Building the Kantorovich potential of three atoms on 12 sites of a square lattice

A finite lattice model has three atoms, at most one per site. The sites are A (1,0), B (2,0), C (0,1), D (1,1), E (2,1), F (3,1), G (0,2), H (1,2), J (2,2), K (3,2), L (1,3), M (2,3):

    A B
  C D E F
  G H J K
    L M

The soft-core pair energy 200/(1 + r⁶/64) is rounded to w = 197, 178, 100, 68, 22, 16, 12 at squared distances r² = 1, 2, 4, 5, 8, 9, 10. The mean occupations are ρ = A 0.2, B 0.2, C 0.2, D 0.2, E 0.4, F 0.4, G 0.2, H 0.4, J 0.2, K 0.2, L 0.2, M 0.2. A plan is a mixture of configurations (lists of occupied sites) with these means, and V is the least mean repulsion of any plan. No quantum state with these occupations has less.

The pair energies are
    B   C   D   E   F   G   H   J   K   L   M
A 197 178 197 178  68  68 100  68  22  16  12
B      68 178 197 178  22  68 100  68  12  16
C         197 100  16 197 178  68  12  68  22
D             197 100 178 197 178  68 100  68
E                 197  68 178 197 178  68 100
F                      12  68 178 197  22  68
G                         197 100  16 178  68
H                             197 100 197 178
J                                 197 178 197
K                                      68 178
L                                         197

Given any potential u on the sites, call a configuration's repulsion minus its sum of u its net energy. If c is the lowest of the 220 net energies, averaging gives V ≥ c + Σ u_i ρ_i. Start from the Hartree potential Σ_{j≠i} w_ij ρ_j, rounded: u = A 290, B 309, C 280, D 430, E 407, F 274, G 276, H 381, J 446, K 316, L 278, M 290. The lowest is BGJ, with c = 222 − 309 − 276 − 446 = −809, so V ≥ −809 + 1007.8 = 198.8.

If every lowest configuration has at most k atoms in a set S, but ρ(S) > k, raising u on S by δ gains δ(ρ(S) − k), until a fuller configuration ties. Each step scans many sets for an S with a large gain. It lists the configurations that are lowest, then one that ties with them soonest and its present net energy.
1. S = EFH has ρ = 1.2 but gets none from BGJ. BHJ has 1 there, at 365 − 309 − 381 − 446 = −771, so δ = 38. Now u = (290, 309, 280, 430, 445, 312, 276, 419, 446, 316, 278, 290), c = −809, V ≥ 244.4.
2. S = CFGHLM has ρ = 1.6 but gets 1 from BGJ, BHJ. DFL has 2 there, at 222 − 430 − 312 − 278 = −798, so δ = 11. Now u = (290, 309, 291, 430, 445, 323, 287, 430, 446, 316, 289, 301), c = −820, V ≥ 251.
3. S = AEGHLM has ρ = 1.6 but gets 1 from BGJ, BHJ, DFL. CEM has 2 there, at 222 − 291 − 445 − 301 = −815, so δ = 5. Now u = (295, 309, 291, 430, 450, 323, 292, 435, 446, 316, 294, 306), c = −825, V ≥ 254.
4. S = ABEF has ρ = 1.2 but gets 1 from BGJ, BHJ, CEM, DFL. AFH has 2 there, at 236 − 295 − 323 − 435 = −817, so δ = 8. Now u = (303, 317, 291, 430, 458, 331, 292, 435, 446, 316, 294, 306), c = −833, V ≥ 255.6.
5. S = DEGH has ρ = 1.2 but gets 1 from AFH, BGJ, BHJ, CEM, DFL. DFH has 2 there, at 365 − 430 − 331 − 435 = −831, so δ = 2. Now u = (303, 317, 291, 432, 460, 331, 294, 437, 446, 316, 294, 306), c = −835, V ≥ 256.
6. S = K has ρ = 0.2 but gets none from AFH, BGJ, BHJ, CEM, DFH, DFL, EGJ. AHK has 1 there, at 222 − 303 − 437 − 316 = −834, so δ = 1. Now u = (303, 317, 291, 432, 460, 331, 294, 437, 446, 317, 294, 306), c = −835, V ≥ 256.2.

The lowest configurations can now be mixed into ρ, and such a plan attains the bound:
probability | configuration | repulsion | sum of u
0.2 | AFH | 68 + 100 + 68 = 236 | 1071
0.2 | BHK | 68 + 68 + 100 = 236 | 1071
0.2 | CEM | 100 + 22 + 100 = 222 | 1057
0.2 | DFL | 100 + 100 + 22 = 222 | 1057
0.2 | EGJ | 68 + 197 + 100 = 365 | 1200
Hence V = 0.2·236 + 0.2·236 + 0.2·222 + 0.2·222 + 0.2·365 = 256.2, which is 247.6 below the mean field, Σ_{i<j} w_ij ρ_i ρ_j = 503.8. Relative to that 247.6, the gap was 23% initially, 4.8% after step 1, 0.89% after step 3 and 0.081% after step 5.